Delsarte–Yudin bounds for 29 pure states on ℂP⁶ with the long-range repulsion −r^(3/2)

N = 29 pure states of a system with 7 levels act as classical particles. Unit vectors x and y have the distance r = √(1 − |⟨x,y⟩|²). The energy E sums −r^(3/2) over all 406 pairs, and E₀ is its minimum.

Bounds are rounded outwards (lower ones down, upper ones up). Gaps come from the printed bounds.

With t = |⟨x,y⟩|², a pair has f(t) = −(1 − t)^(3/4). The zonal polynomials of ℂP⁶ are P₁ = (7t − 1)/6, P₂ = (36t² − 16t + 1)/21, P₃ = (165t³ − 135t² + 27t − 1)/56, P₄ = (715t⁴ − 880t³ + 330t² − 40t + 1)/126, … By the addition theorem, each structure factor S_k = 1 + (2/29) Σ_pairs P_k(t) is a sum of squares. For h = Σ c_k P_k,
E = 420.5 c₀ − 14.5 h(1) + Σ_pairs (f − h) + 14.5 Σ_(k≥1) c_k S_k,
so E₀ ≥ 420.5 c₀ − 14.5 h(1) if h ≤ f and c₁, c₂, … ≥ 0.

Where should h touch f? The uniform moments are ⟨t^j⟩ = 1/7, 1/28, … If S₁ to S_m vanished, a particle's 28 partners would have Σ t^j = 29⟨t^j⟩ − 1 = 22/7, 1/28, … up to j = m. Rule m, the Gauss or Radau quadrature for these sums, puts w partners at each root t of a polynomial. As f's derivatives are nonnegative, its Hermite interpolant there is an h ≤ f. Each has c_k ≥ 0, and proves E₀ ≥ 14.5 Σ w f. The last column is the rule's own 1 + Σ w P_(m+1)(t), which no real configuration can make negative. All entries are calculated from the unrounded t and w.
m | polynomial | t (w) | f(t) | lower bound | S_(m+1)
1 | 98t − 11 | 0.112 (28) | −0.9146 | −371.31793 | 0.54
At m = 2 the rule needs w = −249 at t = 0. Rule 1 has S₃ = 1.3, S₄ = 0.90, S₅ = 1.0, S₆ = 1.0, S₇ = 0.99, and nothing negative up to k = 12, so by duality those degrees add nothing.

The tangent at t = 0.11 is, to 7 decimals,
h = −0.9163102 + 0.7721715(t − 0.11)
= −1.001249 + 0.7721715t
= −0.8909388 + 0.6618613 P₁.
Here f − h = (t − 0.11)² f⁽²⁾(ξ)/2 ≥ 0, h(1) = −0.2290775 and E₀ ≥ −371.3182.

The best of 1000 numerical descents has, numerically, 15 kinds of site, with t from 0.094 to 0.132. Its verified energy gives −371.31793 ≤ E₀ ≤ −371.31582. Random positions average −360.89, so the correlation energy (the amount that the upper bound saves) is 10.43. Relative to the correlation energy, the gap is 0.020% at degree 1.

Of the remaining gap of 0.00211, Σ (f − h) supplies 98.7% (all shares are uncertified, and from unrounded values). Here the trial's pairs are assigned to the relaxed optimum's nearest shell in t:
r | partners, relaxed | partners, trial | share of gap
0.942 | 28.0 | 28 | 98.7%
The S_k supply 1.3%. Forbidding P_k at degree 1 adds the last column to the relative gap. A 0 means zero within the solvers' tolerance.
k | c_k | relaxed S_k | trial S_k | share of gap | loss
1 | 0.662 | 0 | 2.9×10⁻⁶ | 1.3% | 333%

No slack term can exceed the gap, so a ground state has every r ≥ 0.86 (by interval bounds on the last f − h; the trial's least is 0.932) and S₁ ≤ 0.00211/(14.5c₁) ≤ 0.00022.